Handy–Bessis bounds for the potential 5/r + r inside a hard wall at r = 6 (four dimensions, ℓ = 0)

A particle in four dimensions has H = p² + V(r) inside a hard wall at r = 6, with V = 5/r + r and ħ = 2m = 1. Its angular momentum is ℓ = 0. Bound the lowest level of this sector, E₀.

Bounds, including derived ones, are rounded outwards (lower ones down, upper ones up). Widths and widening factors come from the printed numbers.

The reduced radial function u obeys −u″ + Uu = Eu, with U = 0.75r⁻² + 5r⁻¹ + r, and vanishes at the origin like r^(3/2). The lowest state has no node, so μₜ = ∫rᵗ Gu dr, with G = r^(3/2), are the moments of a positive measure. For a test function Gh, (H − E)Gh = GR with
  R = −h″ − 3r⁻¹h′ + (r + 5r⁻¹ − E)h.
At E = E₀, ∫GRu dr = −σh(6), where σ = r^(3/2) |u′| at r = 6. Taking h = rᵗ gives
  μₜ₊₁ − Eμₜ + 5μₜ₋₁ − t(t + 2)μₜ₋₂ + σ·6ᵗ = 0
With μ₀ = 1, in terms of E, μ₁ and μ₋₁,
  σ = E − μ₁ − 5μ₋₁
  μ₂ = −5 − 6E + 6μ₁ + Eμ₁ + 33μ₋₁
  μ₃ = 8 − 41E − 6E² + 31μ₁ + 6Eμ₁ + E²μ₁ + 180μ₋₁ + 33Eμ₋₁
  μ₄ = 25 − 178E − 41E² − 6E³ + 201μ₁ + 26Eμ₁ + 6E²μ₁ + E³μ₁ + 915μ₋₁ + 180Eμ₋₁ + 33E²μ₋₁

Their Hankel matrix must be positive, also when weighted by 6r⁻¹ − 1. For instance,
  μ₂ − μ₁² = −5 − 6E + 6μ₁ + Eμ₁ + 33μ₋₁ − μ₁² ≥ 0
  μ₁μ₃ − μ₂² = −25 − 60E − 36E² + 68μ₁ + 41Eμ₁ + 6E²μ₁ + 330μ₋₁ + 396Eμ₋₁ − 5μ₁² − 6Eμ₁² − 216μ₁μ₋₁ − 33Eμ₁μ₋₁ − 1089μ₋₁² ≥ 0
Where that fails, some h has R > 0 and is not negative at a wall, which the integral above forbids at E₀. At E = 4.9,
  h = r³ + 200r² − 2400r + 7500
  h′ = 3r² + 400r − 2400
  h″ = 6r + 400
  R = r⁴ + 195.1r³ − 3375r² + 20245r − 50350 + 44700r⁻¹
R is positive for 0 < r < 6, with minimum 140 at r ≈ 2.53. As h > 0 too, the local energy E + R/h exceeds E, and E₀ > 4.9 (Barta).
At E = 5.294,
  h = −r⁷ + 29r⁶ − 342r⁵ + 2054r⁴ − 6312r³ + 8193r² − 1856r + 3902
  h′ = −7r⁶ + 174r⁵ − 1710r⁴ + 8216r³ − 18936r² + 16386r − 1856
  h″ = −42r⁵ + 870r⁴ − 6840r³ + 24648r² − 37872r + 16386
  R = −r⁸ + 34.294r⁷ − 500.526r⁶ + 4072.548r⁵ − 20287.876r⁴ + 63848.728r³ − 126085.742r² + 149372.664r − 95481.188 + 25078r⁻¹
R is positive for 0 < r < 6, with minimum 0.93 at r ≈ 4.04. Also h > 0, so E₀ > 5.294.
At E = 5.44,
  h = −r⁵ + 30r⁴ − 330r³ + 1630r² − 3320r + 1450
  h′ = −5r⁴ + 120r³ − 990r² + 3260r − 3320
  h″ = −20r³ + 360r² − 1980r + 3260
  R = −r⁶ + 35.44r⁵ − 498.2r⁴ + 3610.2r³ − 14557.2r² + 32610.8r − 37528 + 17210r⁻¹
R is positive for 0 < r < 6, with minimum 1.5 at r ≈ 3.64. Here h(6) = 34, and h changes sign at r ≈ 0.587 and 5.29. Kept only where h < 0, so that hR < 0, the test function is a trial state of energy below E, so E₀ < 5.44.
At E = 5.32,
  h = r⁷ − 30r⁶ + 362r⁵ − 2185r⁴ + 6475r³ − 6730r² − 3000r − 1690
  h′ = 7r⁶ − 180r⁵ + 1810r⁴ − 8740r³ + 19425r² − 13460r − 3000
  h″ = 42r⁵ − 900r⁴ + 7240r³ − 26220r² + 38850r − 13460
  R = r⁸ − 35.32r⁷ + 526.6r⁶ − 4323.84r⁵ + 21349.2r⁴ − 64772r³ + 117618.6r² − 116505r + 47830.8 + 550r⁻¹
R is positive for 0 < r < 6, with minimum 2.7 at r ≈ 3.38. Here h(6) = 38, and h changes sign at r ≈ 5.90, so E₀ < 5.32.
The table has the best bounds found as more moments are used, each with an exactly checked h. Diagonalization guides the search for E. The interval's width is relative to the first excitation energy in this sector, E₁ − E₀ ≈ 1.35.

moments up to | matrix size | E₀ | width | seconds
r² | 2 | ≥ 4.82 | — | 0.03
r⁴ | 3 | [4.99, 5.94] | 0.70 | 0.04
r⁶ | 4 | [5.18, 5.40] | 0.16 | 0.05
r⁸ | 5 | [5.295, 5.316] | 0.016 | 0.05
r¹⁰ | 6 | [5.3000, 5.3024] | 0.0018 | 0.05
r¹² | 7 | [5.30117, 5.30162] | 3.3×10⁻⁴ | 0.05
r¹⁴ | 8 | [5.301394, 5.301427] | 2.4×10⁻⁵ | 0.07
r¹⁶ | 9 | [5.30140717, 5.30140789] | 5.3×10⁻⁷ | 0.09
r²⁰ | 11 | [5.30140762, 5.30140764] | 1.5×10⁻⁸ | 0.1

With moments up to r⁸: leaving out the matrix weighted by 6r⁻¹ − 1 widens the interval to [5.17, 5.337], by a factor of 8.0.

E₀ is concave in the coefficient of r in V, with slope ⟨r⟩. The same method gives E₀ ≥ 5.157723 at 0.95 and E₀ ≥ 5.442458 at 1.05. The chords to E₀ ≤ 5.30140764 at 1 put ⟨r⟩ in [2.821, 2.874], and diagonalization gives 2.847.

Let E* be the lowest level for ℓ = 1. With test functions r^(5/2) h, and now μₜ = ∫rᵗ r^(5/2) u dr and σ = r^(5/2) |u′| at r = 6,
  R = −h″ − 5r⁻¹h′ + (r + 5r⁻¹ − E)h
  μₜ₊₁ − Eμₜ + 5μₜ₋₁ − t(t + 4)μₜ₋₂ + σ·6ᵗ = 0
  σ = E − μ₁ − 5μ₋₁
  μ₂ = −5 − 6E + 6μ₁ + Eμ₁ + 35μ₋₁
  μ₃ = 12 − 41E − 6E² + 31μ₁ + 6Eμ₁ + E²μ₁ + 180μ₋₁ + 35Eμ₋₁
At E = 5.66,
  h = r⁵ − 26r⁴ + 244r³ − 950r² + 970r + 1597
  h′ = 5r⁴ − 104r³ + 732r² − 1900r + 970
  h″ = 20r³ − 312r² + 1464r − 1900
  R = r⁶ − 31.66r⁵ + 396.16r⁴ − 2506.04r³ + 8399r² − 13767.2r + 7210.98 + 3135r⁻¹
R is positive for 0 < r < 6, with minimum 0.89 at r ≈ 2.74. Also h > 0, so E* > 5.66.
At E = 5.78,
  h = −r⁵ + 24r⁴ − 220.4r³ + 930r² − 1601r + 405
  h′ = −5r⁴ + 96r³ − 661.2r² + 1860r − 1601
  h″ = −20r³ + 288r² − 1322.4r + 1860
  R = −r⁶ + 29.78r⁵ − 364.12r⁴ + 2368.912r³ − 8846.4r² + 18937.18r − 21505.9 + 10030r⁻¹
R is positive for 0 < r < 6, with minimum 0.54 at r ≈ 3.58. Here h(6) = 0.6, and h changes sign at r ≈ 0.302 and 5.95, so E* < 5.78.
Moments up to r²⁰ put E* in [5.74228306, 5.74228307], and E* − E₀ in [0.44087542, 0.44087545].